Band minimum with Rashba spin–orbit coupling, in a hexagonal lattice with plane group p31m

A spin-½ particle in the infinite plane has H = p² + p₁σy − p₂σx + V, where p₁ and p₂ are the components of −i∇ along ∇x and across it (on the side of ∇y), and

V = −0.4 C₁ − 0.6 C₂
C₁ = sin(2x − y) − sin(x − 2y) − sin(x + y)
C₂ = cos 2x + cos 2y + cos(2x − 2y)

The coordinates are the phases bᵢ·r of the cell's reciprocal basis, so ∇² = ∂x² + ∂x∂y + ∂y², with energies in units of ħ²b₁²/2m. Reciprocal vectors G = (h, j) have integer entries, and |G|² = h² + hj + j². Bound its least energy E₁ over all Bloch vectors.

Bounds are rounded outwards (lower ones down, upper ones up), and squared distances are rounded up. Percentages come from the printed numbers.

Term by term V ≥ −(0.4×3 + 0.6×3) = −3, and subdividing the cell proves V ≥ v = −2.06. First bound E₀, the least energy of p² + V, whose eigenfunction is positive and so fully symmetric.

function | t = p² | mean square
f₁ = 1 | 0 | 1
f₂ = sin(2x − y) − sin(x − 2y) − sin(x + y) | 3 | 3/2
f₃ = cos 2x + cos 2y + cos(2x − 2y) | 4 | 3/2
f₄ = sin(3x − 2y) + sin(3x − y) − sin(2x − 3y) − sin(2x + y) − sin(x − 3y) − sin(x + 2y) | 7 | 3
f₅ = cos(4x − 2y) + cos(2x − 4y) + cos(2x + 2y) | 12 | 3/2
f₆ = sin(4x − 3y) + sin(4x − y) − sin(3x − 4y) − sin(3x + y) − sin(x − 4y) − sin(x + 3y) | 13 | 3
f₇ = cos 4x + cos 4y + cos(4x − 4y) | 16 | 3/2

C₁f₁ = f₂
C₂f₁ = f₃
Vf₁ = −0.4 f₂ − 0.6 f₃
C₁f₃ = −(1/2) f₄ + (1/2) f₆
C₂f₃ = (3/2) f₁ + f₃ + f₅ + (1/2) f₇
Vf₃ = −0.9 f₁ − 0.6 f₃ + 0.2 f₄ − 0.6 f₅ − 0.2 f₆ − 0.3 f₇

Orthogonal to f₁ and f₃, p² + V ≥ t + v ≥ 1 − 2.06 = −1.06. So E = −1.061 is a lower bound if the Schur complement of p² + V − E on f₁ and f₃ is nonnegative. Each other function lowers that by at most the product of its couplings over t + v − E, which leaves [[a, b], [b, c]], with
a = 1.061 − 0.24/2.001 ≥ 0.941
c = 6.6915 − 0.12/6.001 − 0.54/11.001 − 0.12/12.001 − 0.135/15.001 ≥ 6.6034
b = −0.9
As a > 0 and ac ≥ b², E₀ ≥ −1.061. From above, f₁ + u f₃ has energy (−1.8 u + 5.1 u²)/(1 + 1.5 u²), and u = 0.17 gives E₀ ≤ −0.152. More functions give −0.2294 ≤ E₀ ≤ −0.2293.

Without V the least energy is min [p² − |p|] = −0.25, so E₁ ≥ −2.310. Multiplying the minimizing spinor plane wave by that eigenfunction gives E₁ ≤ E₀ − 0.25 ≤ −0.479. Completing squares, H = (p₁ + 0.5σy)² + (p₂ − 0.5σx)² − 0.5 + V. A gauge field, even a matrix one, can't bring the kinetic energy below that of the spinor's modulus, so this diamagnetic inequality gives E₁ ≥ E₀ − 0.5 ≥ −0.730. Or give a share s of p² to the spin terms and the rest to V, and add the two parts' least energies. These rows include the best of s = 0.1, 0.2, …, 0.9:

s | spin part ≥ | lattice part ≥ | E₁ ≥
0.3 | −0.834 | −0.331 | −1.165
0.5 | −0.500 | −0.460 | −0.960
0.7 | −0.358 | −0.710 | −1.068

V's symmetries, with the spin turned to match, and time reversal leave 1/12 of the zone, a triangle with corners Γ = (0, 0), M = (1/2, 0) and K = (1/3, 1/3). Keep 218 spinor waves, and use H ≥ p² − |p| − 2.06 on the rest, with |p| ≥ |G| − max |k|, in a Schur complement at energy 0.4, to get a lower matrix. Cut the domain into cells, and let μ be the lower matrix's least eigenvalue at k, which is at most the lowest band there. For any point c, μ − |k − c|² is concave in k, so its least value at the corners bounds the whole cell. With rounded entries, eight triangles give E₁ ≥ −0.529:

corners | μ there | c | squared distance to c | least difference
Γ, (1/4, 0), (1/6, 1/6) | −0.415, −0.484, −0.487 | (0.2, 0.1) | 0.070, 0.008, 0.004 | −0.492
(1/6, 1/6), (1/3, 1/12), (1/4, 1/4) | −0.487, −0.512, −0.516 | (0.28, 0.18) | 0.015, 0.008, 0.004 | −0.520
(1/4, 0), M, (1/6, 1/6) | −0.484, −0.521, −0.487 | (0.4, 0.05) | 0.033, 0.008, 0.041 | −0.529
(1/4, 1/4), (1/3, 1/12), (1/3, 5/24) | −0.516, −0.512, −0.520 | (0.32, 0.18) | 0.005, 0.009, 0.002 | −0.522
(1/4, 1/4), (1/3, 5/24), K | −0.516, −0.520, −0.520 | (0.32, 0.28) | 0.008, 0.005, 0.004 | −0.525
(1/3, 1/12), (5/12, 1/6), (1/3, 5/24) | −0.512, −0.522, −0.520 | (0.39, 0.15) | 0.012, 0.002, 0.004 | −0.524
(1/3, 1/12), M, (5/12, 1/6) | −0.512, −0.521, −0.522 | (0.45, 0.09) | 0.015, 0.007, 0.005 | −0.528
(1/3, 5/24), (5/12, 1/6), K | −0.520, −0.522, −0.520 | (0.38, 0.24) | 0.005, 0.005, 0.007 | −0.527

Ritz's value at about (0.414, 0.172), found by the bisection below, gives E₁ ≤ −0.521160. The slack is the distance to the best upper bound, as a share of E₀ − E₁ ≈ 0.292. Now bisect the worst cell repeatedly, each half keeping its parent's bound if that is better. Here the corner values and distances aren't rounded.

method | E₁ ≥ | slack | time
diamagnetic | −0.730 | 72% | –
sharing, s = 0.5 | −0.960 | 150% | –
one triangle | −0.562 | 14% | 67 ms
eight triangles | −0.5276 | 2.2% | 0.6 s
30 triangles | −0.52181 | 0.22% | 2.5 s
120 triangles | −0.521165 | 0.0017% | 9.7 s

So −0.521165 ≤ E₁ ≤ −0.521160. At Γ the band is at least −0.415, so the minimum isn't there. The spin terms gain between 1.16 and 1.17 times what they do without V. At other couplings:

spin–orbit terms times | E₀ − E₁ | without V | a near-best k
0.5 | [0.071, 0.072] | 0.063 | (0.25, 0)
1 | [0.291, 0.292] | 0.250 | (0.41, 0.17)
1.5 | [0.706, 0.707] | 0.563 | (0.19, 0)